Two-sided bounds on the π detachment energies of thiophenolate

Thiophenolate, C₆H₅S⁻, is the planar ring C(S)–CH–CH–CH–CH–CH, numbered 1 to 6 in that order, with S7 on C1. The ring atoms lie on a circle in the yz plane, with z pointing from its centre to C1 and numbers increasing from +z towards +y, and outside bonds are radial. Its bonds, and their symmetric copies, are C1–C2 = 1.43, C2–C3 = 1.39, C3–C4 = 1.40, C1–S7 = 1.74 and C–H = 1.09 Å. Ĥ is the Coulomb Hamiltonian of 8 π electrons (50 more are frozen) in 7 orbitals: π₁² π₂² π₃² π₄² of Hartree–Fock (RHF) in cc-pVDZ, and the 3 virtual π combinations closest to the STO-3G space. Its rounded integrals define a finite-basis problem, not the continuum one. Energies are in eV, with totals counted from E(RHF) = −627.683 Eh. The Fock levels are π₁ −9.32, π₂ −5.52 (28% on C1), π₃ −5.02 (26% each on C3 and C5), π₄ −1.94 (63% on S7), π₅ 10.94 (26% each on C2 and C6), π₆ 11.06 (36% on C1) and π₇ 16.94 (20% on C1). Percentages are uncertified weights of orbitals on atoms and, below, of vectors in excitations i → a of the RHF determinant (only the largest are listed).

ψ is the lowest of 260 ¹A₁ states (in C₂v). Bound the vertical detachment energies I₁ ≤ I₂ ≤ …, counted within each symmetry, to ²B₁ and ²A₂ states of C₆H₅S in the same orbitals, with trial spaces of up to n + 1 holes and n particles (1h, 2h1p, …) and sharp floors under higher levels. Bounds are rounded outwards. Widths are taken from the printed bounds; other table entries, intermediate steps and diagnostics use unrounded values.

As exceptions, the intervals for I + ε and comparisons between bounds come from the printed numbers. In the tables, the Ritz value θ₁ is an upper bound, and so is rounded up.

A converged Temple bound fixes ψ's energy at −1.6806. Counted from there, Ritz values θ_j are upper bounds on I_j. Let W be the Gram matrix of their residuals, with W₁₁ = σ₁². Let β_m be level m + 1, rounded down after an untimed diagonalization and proved by a Cholesky factorization, so that I_(m+1) ≥ β_m. If θ_m < β_m, the eigenvalues of the m×m matrix θ_j δ_jk − W_jk/√((β_m − θ_j)(β_m − θ_k)) are lower bounds on I₁ to I_m (Lehmann; Temple for m = 1).

²B₁ has 404 states, beginning with 88% π₄ hole, 72% π₂ hole, 45% π₁ hole and 24% π₄² → π₆, and β₁ = 4.64, β₂ = 7.30 and β₃ = 7.87. The bare π₄ hole has θ = 1.944 + 1.681, and 22% of its variance is from 2h1p terms; its largest part is 12% π₁ π₃ π₄ → π₅ π₇. At 3h2p, θ₁ = 1.653, θ₂ = 4.913, W₁₁ = 4.673, W₂₂ = 6.745 and |W₁₂| = 0.5659. Temple gives I₁ ≥ 1.653 − 4.673/(4.64 − 1.653) ≈ 0.08. For m = 2 the diagonal is 1.653 − 4.673/5.647 = 0.83 and 4.913 − 6.745/2.387 = 2.09, and the coupling 0.5659/√(5.647×2.387) = 0.154, so I₁ ≥ 0.80 and I₂ ≥ 2.10.
space | size | ms | θ₁ | σ₁ | I₁ ≥ (m = 1) | I₁ ≥ (m = 2) | I₁ ≥ (m = 3) | I₂ without β₁ | I₃ without β₂
1h | 3 | 2 | 3.63 | 6.29 | −35.35 | −373 | – | [−7.03, 7.21] | ≤ 11.01
2h1p | 29 | 1 | 3.00 | 5.59 | −15.94 | −17.83 | – | [−4.06, 6.08] | ≤ 8.90
3h2p | 127 | 3 | 1.66 | 2.16 | 0.08 | 0.80 | −27.51 | [2.10, 4.92] | [2.67, 7.66]
4h3p | 277 | 9 | 1.58 | 1.52 | 0.81 | 1.15 | 1.19 | [3.94, 4.70] | [4.15, 7.36]
5h4p | 375 | 15 | 1.519 | 0.300 | 1.490 | 1.503 | 1.504 | [4.576, 4.653] | [6.80, 7.32]
6h5p | 401 | 19 | 1.5180 | 0.177 | 1.5078 | 1.5124 | 1.5129 | [4.6412, 4.6481] | [7.286, 7.307]
At 6h5p, m = 3 is 2.0 times as tight as Temple. At 3h2p, m = 3 is 18 times looser than Temple.

²A₂ has 380 states, beginning with 81% π₃ hole, 31% π₃ π₄ → π₆, 27% π₃ π₄ → π₆ and 24% π₁ π₄ → π₅, and β₁ = 8.47, β₂ = 8.91 and β₃ = 10.40. The bare π₃ hole has θ = 5.021 + 1.681, and 32% of its variance is from 2h1p terms; its largest part is 10% π₁ π₃ → π₆. At 3h2p, Temple gives I₁ ≥ 4.738 − 2.044²/(8.47 − 4.738) ≈ 3.61.
space | size | ms | θ₁ | σ₁ | I₁ ≥ (m = 1) | I₁ ≥ (m = 2) | I₁ ≥ (m = 3)
1h | 1 | 1 | 6.71 | 5.81 | −12.38 | – | –
2h1p | 23 | 2 | 5.75 | 4.91 | −3.10 | – | –
3h2p | 117 | 3 | 4.74 | 2.04 | 3.61 | – | −13.25
4h3p | 263 | 9 | 4.63 | 1.10 | 4.30 | −2.67 | 4.36
5h4p | 357 | 15 | 4.600 | 0.259 | 4.581 | 4.581 | 4.587
6h5p | 379 | 15 | 4.5981 | 0.0669 | 4.5968 | 4.5969 | 4.5972
At 5h4p, m = 3 is 1.5 times as tight as Temple. At 4h3p, m = 2 is 22 times looser than Temple.

The best bounds, including those from β, compare with Koopmans' theorem (ε is the Fock level, as rounded) as follows, for the distinct tabulated levels enclosed to within 2 eV:
state | largest part | I | width/I | Koopmans' −ε | I + ε
1 ²B₁ | 88% π₄ hole | [1.5129, 1.5180] | 0.34% | 1.94 | [−0.4271, −0.4220]
1 ²A₂ | 81% π₃ hole | [4.5972, 4.5981] | 0.020% | 5.02 | [−0.4228, −0.4219]
2 ²B₁ | 72% π₂ hole | [4.6412, 4.6481] | 0.15% | 5.52 | [−0.8788, −0.8719]
3 ²B₁ | 45% π₁ hole | [7.30, 7.307] | 0.096% | – | –